Quantum Max Cut on a graph with 6 vertices and 8 edges, with weights

On 6 qubits, hᵢⱼ = (1 − SWAPᵢⱼ)/2 projects on a singlet. Bound the top eigenvalue λ of Σ w hᵢⱼ over the 8 edges:
w = 3 on 3–4, 3–5, 5–6
w = 2 on 2–3
w = 1 on 1–2, 2–4, 4–5, 4–6

Bounds are rounded outwards (lower ones down, upper ones up). Percentages come from the printed bounds, and the share of λ that the matching achieves is rounded down.

Any state's score bounds λ from below. A maximum cut, {1,3,6} | {2,4,5}, misses 2–4, 4–5, and scores 13/2 as a product state. Singlets on the matching 1–2, 3–4, 5–6 leave 1/4 on the other edges, and score 7 + 8/4 = 9.

From above, a star of d edges has Σh ≤ (d+1)/2, so the positive parts of 2⟨h⟩ − 1 form a fractional matching. Its dual, yᵢ + yⱼ ≥ w with y = 3 on {5}, 2 on {3} and 1 on {1,4} (0 elsewhere), gives λ ≤ (15 + 7)/2 = 11.

Squares of Hermitian operators are nonnegative, and expand by h² = h and {hᵢⱼ, hᵢₖ} = (hᵢⱼ + hᵢₖ − hⱼₖ)/2.
  (6 − 6h₁₂ − h₂₃)² = 36 − 33h₁₂ − 8h₂₃ − 3h₁₃, weight 2
  (7 − 2h₂₃ − 5h₃₄ − 3h₃₅)² = 49 − 16h₂₃ − 32.5h₃₄ − 22.5h₃₅ − 5h₂₄ − 3h₂₅ − 7.5h₄₅, weight 6
  (6 − 3h₃₅ − 5h₅₆)² = 36 − 19.5h₃₅ − 27.5h₅₆ − 7.5h₃₆, weight 6
  (3 − 2(h₂₃ + h₂₄ + h₃₄))² = 9 − 6(h₂₃ + h₂₄ + h₃₄), weight 9
  (3 − 2(h₄₅ + h₄₆ + h₅₆))² = 9 − 6(h₄₅ + h₄₆ + h₅₆), weight 14
The weighted sum is ≥ 0, with constant 2×36 + 6×49 + 6×36 + 9×9 + 14×9 = 789. Dropping non-edges, each coefficient of −h should reach 84w:
  1–2: 2×33 = 66, short by 18
  2–3: 2×8 + 6×16 + 9×6 = 166, short by 2
  2–4: 6×5 + 9×6 = 84
  3–4: 6×32.5 + 9×6 = 249, short by 3
  3–5: 6×22.5 + 6×19.5 = 252
  4–5: 6×7.5 + 14×6 = 129
  4–6: 14×6 = 84
  5–6: 6×27.5 + 14×6 = 249, short by 3
Since h ≤ 1, λ ≤ (789 + 26)/84 < 9.7024.

Diagonalization certifies 9.49966 ≤ λ ≤ 9.49967. Measured from the lower end, the stars are 16% off and these squares 2.1%. At level k of a hierarchy, a semidefinite program finds the best sum of squares of degree-k polynomials in Paulis or swaps:
  Pauli level 1 (15 moments): λ ≤ 12.0001, 26% off
  swap level 1 (60 moments): λ ≤ 9.49999, 0.0035% off
  Pauli level 2 (60 moments): λ ≤ 9.49967, <0.001% off
  swap level 2 (75 moments, 0.3 s): λ ≤ 9.49967, <0.001% off

Total spin 3 scores 0. For each lower total spin S, the top eigenvalue, and its bound from swap level 1 with ⟨hS²⟩ = S(S+1)⟨h⟩ imposed:
  S = 2, irrep [5,1], dimension 6 − 1 = 5: x/2 ≈ 5.928, where x³ − 16x² + 52x − 34 = 0; bound 5.928
  S = 1, irrep [4,2], dimension 15 − 6 = 9: 8.558; bound 8.575
  S = 0, irrep [3,3], dimension 20 − 15 = 5: 9.500; bound 9.500
Only S = 0 has a bound reaching λ.

By the printed squares alone, the matching achieves 9/9.7024 ≥ 92.7% of λ.